Band bottom of a body-centred tetragonal array of quantum dots with space group I4̄2m

A particle in the infinite continuum has H = −∇²/(4π²) + V. The cell is spanned by perpendicular vectors of lengths 1, 1 and 1.5, with the extra translation (1/2, 1/2, 1/2). With centres in fractional coordinates, V = −0.5 in balls of radius 0.2 centred at (0.2, 0.2, 0.8), (0.2, 0.8, 0.2), (0.3, 0.3, 0.3) and (0.3, 0.7, 0.7); and V = 0 elsewhere. Bound its least energy E₀.

Bounds are rounded outwards (lower ones down, upper ones up), and each term in a sum's upper bound is rounded up. Percentage widths come from the printed numbers.

The balls fill f = 8×(4π/3)×0.2³/1.5 ≈ 0.178722 of the cell. So ⟨V⟩ ≈ −0.089361, its variance is σ² ≈ 0.036695, and −0.5 ≤ E₀ ≤ −0.08936. Wave vectors are listed in the reciprocal basis, so exp(2πi G·r) is periodic for integers G = (h, j, l) with h + j + l even, and |G|² = h² + j² + (4/9)l². The ground state is periodic, and every wave but the constant has kinetic energy t = |G|² ≥ 13/9. Temple's bound is ⟨V⟩ − σ²/(13/9 − 0.5 − ⟨V⟩) ≥ −0.1249. Capping all those t at 13/9 lowers H to 13/9 + V minus 13/9 times the projector on the constant. So E is a lower bound if 13/9 + V − E is positive, with harmonic mean at least 13/9. At E = −0.12114 that mean is 1/(0.178722/(13/9 − 0.37886) + 0.821278/(13/9 + 0.12114)) ≈ 1.444451.

The Fourier coefficients are V(G) = V f F S, where F = 3(sin x − x cos x)/x³ at x = 2π|G| × radius, and S is the mean of exp(−2πi G·r) over the centres. Let w sum |V(G)|² over a set of equivalent G, so that by Parseval the w total σ². Off the constant, H ≥ t − 0.5, so by the Schur complement any E below 17/18 with Σ w/(t − 0.5 − E) ≤ ⟨V⟩ − E is a lower bound. Try E = −0.10035, with F and w calculated from unrounded values:

G | count | t | x | F | S | w | w/(t − 0.39965) ≤
(1, 0, 1) | 8 | 13/9 | 1.51 | 0.790 | 0.095 | 0.000363 | 0.000348
(0, 0, 2) | 2 | 16/9 | 1.68 | 0.746 | −0.809 | 0.0058172 | 0.004222
(1, 1, 0) | 4 | 2 | 1.78 | 0.718 | 0.095 | 0.000150 | 0.000094
(1, 1, 2) | 8 | 34/9 | 2.44 | 0.517 | −0.077 − 0.532i | 0.004936 | 0.001462
(2, 0, 0) | 4 | 4 | 2.51 | 0.495 | −0.809 | 0.005129 | 0.001425
(1, 0, 3) | 8 | 5 | 2.81 | 0.403 | −0.25 | 0.000649 | 0.000142
(2, 1, 1) | 16 | 49/9 | 2.93 | 0.366 | −0.077 − 0.532i | 0.004941 | 0.000980
(2, 0, 2) | 8 | 52/9 | 3.02 | 0.340 | 0.655 | 0.003155 | 0.000587

The remaining 0.011555, or 31% of σ², has t ≥ 64/9 and adds at most 0.001722. The total, 0.010982, is under ⟨V⟩ − E ≥ 0.010989, so E₀ ≥ −0.10035, which beats −0.12114.

In real space, cut out a ball of radius 0.265 around each dot, with a free (Neumann) wall, which can only lower the energy. These don't overlap, and H ≥ 0 between them. At E = −0.22068 the radial solution sin(qr)/r has q ≈ 3.3207, no node, and u′/u ≈ −0.7577 at r = 0.2. The outer solution, with decay rate 2.9516 and no slope at the wall, has the lower value −0.7579 there. Joined, they make a positive u with Hu ≥ Eu, so E₀ ≥ −0.22068, which is no better than −0.10035.

Now keep all waves below t = Λ, and write [g] for a function's matrix in them. Schur's bound subtracts ([V²] − [V]²)/(Λ − 0.5 − E) from [V]. Capping the kinetic energy at Λ replaces [V] by [1/(Λ + V − E)]⁻¹ − Λ + E, since a positive g is at least [1/g]⁻¹. Either way, E is a lower bound if t plus that matrix has no eigenvalue below E.

waves | Λ | Ritz (upper) | Schur | capped | width/(⟨V⟩ − E₀) | time
1 | 13/9 | −0.089 | −0.124 | −0.122 | 376% | 2 ms
15 | 34/9 | −0.0929 | −0.1027 | −0.1023 | 107% | 3 ms
59 | 64/9 | −0.0976 | −0.0996 | −0.0995 | 22% | 8 ms
153 | 121/9 | −0.09793 | −0.09873 | −0.09872 | 9.0% | 51 ms
379 | 229/9 | −0.09808 | −0.09839 | −0.09838 | 3.4% | 0.5 s
975 | 421/9 | −0.09813 | −0.09827 | −0.09827 | 1.6% | 8.0 s

So −0.09827 ≤ E₀ ≤ −0.09813. The table's percentages take ⟨V⟩ − E₀ as 0.008769. From 153 waves on, the width falls about as Λ^−1.4. The Ritz state has kinetic energy 0.0094, and 22% of its weight in the balls, which fill 18%.

Second-order perturbation theory has Σw/t ≈ 0.000251 + 0.003272 + 0.000075 + 0.001307 + 0.001282 + 0.000130 + 0.000908 + 0.000546, plus at most 0.001625. Its energy, in [−0.09876, −0.09713], isn't placed on either side of E₀ by these bounds.

At other strengths:

V scaled by | ⟨V⟩ | capped, one wave | E₀ from 379 waves
−1 | 0.08936 | 0.06881 | [0.08150, 0.08175]
0.25 | −0.02234 | −0.02402 | [−0.022876, −0.022858]
1 | −0.08936 | −0.12114 | [−0.09838, −0.09808]
4 | −0.35744 | −1.04815 | [−0.5317, −0.5254]